Bounds on the lowest ²Σu⁺ and ⁴Σu⁺ levels of HeH₄³⁺ (line, R = 2 bohr)

Three electrons move in the continuum around fixed nuclei: H(1), H(2), He, H(3) and H(4) lie on a line in that order, with spacing R, where R = 2. In atomic units Ĥ = h₁ + h₂ + h₃ + 1/r₁₂ + 1/r₁₃ + 1/r₂₃, with h = −∇²/2 − 1/r_H(1) − 1/r_H(2) − 2/r_He − 1/r_H(3) − 1/r_H(4). Energies omit the nuclear repulsion, 2·1/2 + 2·2/2 + 1/4 + 2·2/4 + 2·1/6 + 1/8 ≈ 4.708. The point group is D∞h, of whose rotations about the z axis only multiples of 45° are used to sort the states. In each of the sectors ²Σu⁺ (transforming like z) and ⁴Σu⁺, the levels are E₀ ≤ E₁ ≤ …, with each multiplet counted once. Enclose E₀.

Bounds are rounded outwards (lower ones and ρ down, upper ones up). Percentage gaps come from the printed numbers.

The simplest bound unites the centres. With the hydrogen-like g_A = −∇²/2 − 6/r_A, h = (1/6)g_H(1) + (1/6)g_H(2) + (1/3)g_He + (1/6)g_H(3) + (1/6)g_H(4), so dropping the repulsion and filling each g's shells gives at least −40.5 for doublets (1s² 2s) and −27 for quartets (1s 2s 2p). The states of h below −0.84 are counted by the eigenvalues above 1 of its Birman–Schwinger kernel. Expanding that in 1925 Sturmians, with a bound on the rest, shows that eigenvalue number 25 is at most 0.984, so there are only 24: 6×σg + 4×σu + 3×πu + 2×πg + δg + δu. Gaussian orbitals |i⟩ approximate those, and 2×σu + πu + πg + 2×σg more allow for correlation. Bounds on their residuals prove h ≥ Σ eᵢ|i⟩⟨i| − 0.84(1 − P), where P projects on all 32. These are the main ones used below, with their radius about the centre of charge, their mean inverse distance from each kind of centre (which shows where they sit) and their e:

orbital | √⟨r²⟩ | ⟨1/r_H(1)⟩ | ⟨1/r_H(2)⟩ | ⟨1/r_He⟩ | e
1σg | 0.882 | 0.25 | 0.51 | 1.98 | −3.509
1σu | 2.27 | 0.33 | 0.73 | 0.54 | −2.346
2σg | 2.63 | 0.38 | 0.70 | 0.57 | −2.184
1πu | 2.08 | 0.24 | 0.42 | 0.63 | −1.760
2σu | 3.7 | 0.58 | 0.39 | 0.38 | −1.692
3σg | 3.6 | 0.53 | 0.38 | 0.47 | −1.598
4σg | 3.1 | 0.28 | 0.44 | 0.42 | −1.403
1πg | 3.1 | 0.28 | 0.40 | 0.38 | −1.380
1δg | 3.2 | 0.22 | 0.31 | 0.37 | −1.154
3σu | 3.9 | 0.25 | 0.35 | 0.30 | −1.107
4σu | 4.1 | 0.36 | 0.41 | 0.45 | −1.024

Without repulsion a configuration has its bare energy, the sum of its e. Bazley's projection restores part of the repulsion: by Cauchy–Schwarz, 1/r₁₂ is at least the operator that is (Q r₁₂ Q)⁻¹ on a set Q of orbital pairs and 0 elsewhere. One use of it is to split Ĥ into pairs, as half the sum of hᵢ + hⱼ + 2/rᵢⱼ. Each term is then above −5.010 (³Σu⁺) as a triplet and −5.235 (¹Σg⁺) as a singlet. That gives (3/4)(−5.010 − 5.235) ≥ −7.684 for doublets, which have on average 3/2 pairs of each kind, and (3/2)(−5.010) ≥ −7.515 for quartets, whose three pairs are all triplets. With the three projected repulsions kept together, a state with an electron outside P is only known to lie above the other two electrons' bound plus that electron's −0.84. That is a ceiling on the bounds, at −6.017 − 0.84 = −6.857 for doublets and −5.406 − 0.84 = −6.246 for quartets. With all pairs in Q, the sectors with the lowest bounds are:

sector | lowest configuration | bare | configurations | E₀ ≥
²Σu⁺ | (1σg)² 1σu | −3.509 − 3.509 − 2.346 = −9.364 | 873 | −7.515
²Σg⁺ | (1σg)² 2σg | −3.509 − 3.509 − 2.184 = −9.202 | 877 | −7.421
²Πu | (1σg)² 1πu | −3.509 − 3.509 − 1.760 = −8.778 | 1084 | −6.879
²Πg | (1σg)² 1πg | −3.509 − 3.509 − 1.380 = −8.398 | 1079 | ceiling
²Δg | (1σg)² 1δg | −3.509 − 3.509 − 1.154 = −8.172 | 643 | ceiling
⁴Σu⁺ | 1σg 1σu 2σg | −3.509 − 2.346 − 2.184 = −8.039 | 367 | −6.962
⁴Σg⁺ | 1σg 1σu 2σu | −3.509 − 2.346 − 1.692 = −7.547 | 347 | −6.524
⁴Πg | 1σg 1σu 1πu | −3.509 − 2.346 − 1.760 = −7.615 | 508 | −6.365
⁴Πu | 1σg 2σg 1πu | −3.509 − 2.184 − 1.760 = −7.453 | 500 | −6.288
⁴Σg⁻ | 1σg (1πu)² | −3.509 − 1.760 − 1.760 = −7.029 | 243 | ceiling

The next bare energies in ²Σu⁺ are (1σg)² 2σu at −8.710, (1σg)² 3σu at −8.125 and (1σg)² 4σu at −8.042. The next bare energies in ⁴Σu⁺ are 1σg 1σu 3σg at −7.453, 1σg 2σg 2σu at −7.385 and 1σg 1σu 4σg at −7.258. With Q limited to pairs of the lowest orbitals (19 s in all), the ceiling and the first two levels' bounds are:

orbitals | ²Σu⁺ ceiling | E₀ ≥ | E₁ ≥ | ⁴Σu⁺ ceiling | E₀ ≥ | E₁ ≥
2 | −6.957 | −7.810 | −7.620 | −6.534 | −7.620 | −7.387
3 | −6.939 | −7.792 | −7.589 | −6.269 | −7.028 | −7.005
5 | −6.935 | −7.788 | −7.585 | −6.269 | −7.028 | −7.005
7 | −6.920 | −7.586 | −7.188 | −6.258 | −6.983 | −6.822
12 | −6.915 | −7.578 | −7.183 | −6.257 | −6.979 | −6.480
18 | −6.911 | −7.570 | −7.110 | −6.251 | −6.972 | −6.468
24 | −6.904 | −7.563 | −7.102 | −6.251 | −6.971 | −6.465
29 | −6.885 | −7.542 | −7.081 | −6.248 | −6.966 | −6.460
32 | −6.857 | −7.515 | −7.052 | −6.246 | −6.962 | −6.453

For a normalized ψ of K symmetrized correlated Gaussians, λ = ⟨Ĥ⟩ is an upper bound and r = (Ĥ − λ)ψ is the residual. If λ < ρ ≤ E₁, then (Ĥ − E₀)(Ĥ − ρ) ≥ 0, which gives Temple's E₀ ≥ λ − ‖r‖²/(ρ − λ). Even with half its kinetic energy, h is certified to stay above −6.8. So with T the electrons' kinetic energy and any s > 0, Ĥ + c ≥ (T + s)/2 for c = 20.4 + s/2. Dividing the product by Ĥ + c discounts the residual's short wavelengths, and gives the weighted bound E₀ ≥ λ − μ(ρ + c)/(ρ − λ) for a certified μ ≥ 2⟨r|(T + s)⁻¹|r⟩. Both norms are rounded up far enough to cover the rounding of λ.

²Σu⁺ has ρ = −7.052, s = 5 and c = 22.9:

K | λ | ‖r‖² | μ | Temple's bound | weighted bound | seconds
4 | −7.301 | 5.38 | 0.133 | −29.0 | −15.766 | 0.2
8 | −7.369 | 4.77 | 0.0939 | −22.5 | −12.064 | 0.4
16 | −7.408 | 3.54 | 0.0420 | −17.36 | −9.278 | 1.0
32 | −7.428 | 2.39 | 0.0168 | −13.79 | −8.137 | 3.2
64 | −7.435 | 1.29 | 0.00566 | −10.81 | −7.670 | 12
128 | −7.4374 | 0.708 | 0.00150 | −9.28 | −7.4991 | 48
256 | −7.4380 | 0.332 | 0.000353 | −8.299 | −7.4525 | 190

In the last row ρ − λ = 0.3860, so the weighted bound subtracts 0.000353·15.848/0.3860 ≤ 0.0145.

⁴Σu⁺ has ρ = −6.453, s = 5 and c = 22.9:

K | λ | ‖r‖² | μ | Temple's bound | weighted bound | seconds
4 | −6.838 | 5.45 | 0.153 | −21.0 | −13.375 | 0.2
8 | −6.901 | 3.37 | 0.0520 | −14.43 | −8.811 | 0.4
16 | −6.929 | 2.31 | 0.0235 | −11.79 | −7.741 | 1.0
32 | −6.940 | 1.61 | 0.00861 | −10.25 | −7.231 | 3.1
64 | −6.9443 | 0.781 | 0.00234 | −8.54 | −7.0227 | 13
128 | −6.9453 | 0.450 | 0.000588 | −7.860 | −6.9650 | 51
256 | −6.94560 | 0.229 | 0.000115 | −7.411 | −6.94944 | 220

In the last row ρ − λ = 0.49260, so the weighted bound subtracts 0.000115·16.447/0.49260 ≤ 0.00384.

Here are the lower bounds together. In brackets is each one's gap to the best upper bound, relative to the ionization energy (the ion's ground energy, from a separate trial function, less this level's upper bound: −5.946 + 7.438 = 1.492 for ²Σu⁺) and the mean electron repulsion (0.991 for ⁴Σu⁺).

method | ²Σu⁺ | ⁴Σu⁺
united centres | −40.5 (2216%) | −27 (2024%)
bare | −9.364 (129%) | −8.039 (110%)
pairs | −7.684 (16%) | −7.515 (57%)
Bazley, 32 orbitals | −7.515 (5.2%) | −6.962 (1.7%)
Temple | −8.299 (58%) | −7.411 (47%)
weighted | −7.4525 (0.97%) | −6.94944 (0.39%)
E₀ ∈ | [−7.4525, −7.4380] | [−6.94944, −6.94560]

⁴Σu⁺ − ²Σu⁺ is in [0.48856, 0.50690], and the first row whose bound on ⁴Σu⁺ proves that order is "Bazley, 32 orbitals". Adding at least 4.708 for the centres puts ²Σu⁺ above −2.745, at least 0.602 above separated ground-state He + H + H⁺ + H⁺ + H⁺ (at most −(2 − 5/16)² − 1/2 ≤ −3.347, by a screened 1s² trial function). Adding at least 4.708 for the centres puts ⁴Σu⁺ above −2.242, at least 0.758 above separated ground-state He⁺ + H + H + H⁺ + H⁺ (−2 − 1/2 − 1/2 = −3). The lowest doublet is ²Σu⁺, as the same methods give ²Σg⁺ ≥ −7.421, ²Πu ≥ −6.879 and at least −6.857 in every other sector. The lowest quartet is ⁴Σu⁺, as the same methods give ⁴Σg⁺ ≥ −6.524, ⁴Πg ≥ −6.365, ⁴Πu ≥ −6.288 and at least −6.246 in every other sector. The last trial functions have these means, which are not bounds (Σ runs over the electrons or their pairs, and equivalent centres are averaged):

state | kinetic energy | r₁₂ | Σ1/rᵢⱼ | Σ1/r_H(1) | Σ1/r_H(2) | Σ1/r_He
²Σu⁺ | 3.449 | 2.66 | 1.601 | 0.952 | 1.686 | 3.606
⁴Σu⁺ | 3.524 | 3.71 | 0.991 | 1.110 | 1.769 | 2.851